Inner projections for two particles in a three-dimensional trap, with Lorentzian repulsion

Two particles in ℝ³ have H = ½(p₁² + p₂² + r₁² + r₂²) + V in oscillator units, with V = 20/(4 + r²) at distance r. E is the lowest level with relative angular momentum 3 (as for polarized fermions) and an unexcited centre of mass.

Bounds are rounded outwards (lower ones down, upper ones up). Gaps come from the printed numbers.

Write the state as f(r) times the free r³ exp(−r²/4). On f, H = 6 + K + V, and means ⟨…⟩ have the weight r⁸ exp(−r²/2). Here Krᵏ = k rᵏ − k(k + 7) rᵏ⁻², so Kr² = −18 + 2r² and Kr³ = −30r + 3r³. Its levels are 0, 2, 4, … ⟨Krᵏ⟩ = 0 and ⟨r⟩ = μ = (128/35)√(2/π) ≈ 2.917978 give ⟨r²⟩ = 9, ⟨r³⟩ = 10μ, ⟨r⁴⟩ = 99, ⟨r⁵⟩ = 120μ, ⟨r⁶⟩ = 1287, ⟨r⁷⟩ = 1680μ and ⟨r⁸⟩ = 19305.

Schwarz's inequality gives V ≥ |g⟩⟨g|/⟨g²/V⟩ for any g. Choosing g = (K − ε)f makes this weaker repulsion solvable: it lifts as many of K's levels above ε as the quadratic form G = ⟨fg⟩ + ⟨g²/V⟩ has negative directions. Try f = 1, with Kf = 0 and 1/V = (4 + r²)/20:
⟨(4 + r²)f²⟩ = ⟨4 + r²⟩ = 4 + 9 = 13.
So G = (13/20)ε² − ε, negative from 0 to 1.538. Hence E − 6 ≥ 1.538.

At ε = 1.573, one level must be lifted:
f = 1 + 0.18r² − 0.0085r³
g = −4.813 + 0.255r + 0.07686r² − 0.0121295r³
⟨fg⟩ ≈ ⟨−4.813 + 0.255r − 0.78948r² + 0.074681r³ + 0.0116673r⁴ − 0.00283662r⁵ + 0.00010310075r⁶⟩ ≈ −8.70057
⟨g²/V⟩ ≈ ⟨4.6329938 − 0.490926r + 1.0232826r² − 0.091540067r³ − 0.033797185r⁴ + 0.007424949r⁵ + 0.000015495684r⁶ − 0.000093227337r⁷ + 7.3562385×10⁻⁶r⁸⟩ ≈ 8.69782.
G ≈ −0.00275 < 0, so E − 6 ≥ 1.573. Bazley's projection on 1, 2, 4, 8 and 16 of K's eigenfunctions gives 1.538, 1.57259, 1.573467, 1.573484689 and 1.573484784.

Building f from the first n of 1, r², r³, …, with Rayleigh–Ritz in the same, encloses E − 6. Gaps are relative to V's shift of this level, about 1.57.
n | lower | upper | gap | time
2 | 1.5725 | 1.5740 | 0.096% | 8 ms
3 | 1.573466 | 1.573490 | 0.0015% | 9 ms
4 | 1.57348464 | 1.57348481 | 1.1×10⁻⁵% | 10 ms
6 | 1.573484752 | 1.573484790 | 2.4×10⁻⁶% | 20 ms
So, with Bazley's lower bound, 7.573484784 ≤ E ≤ 7.573484790.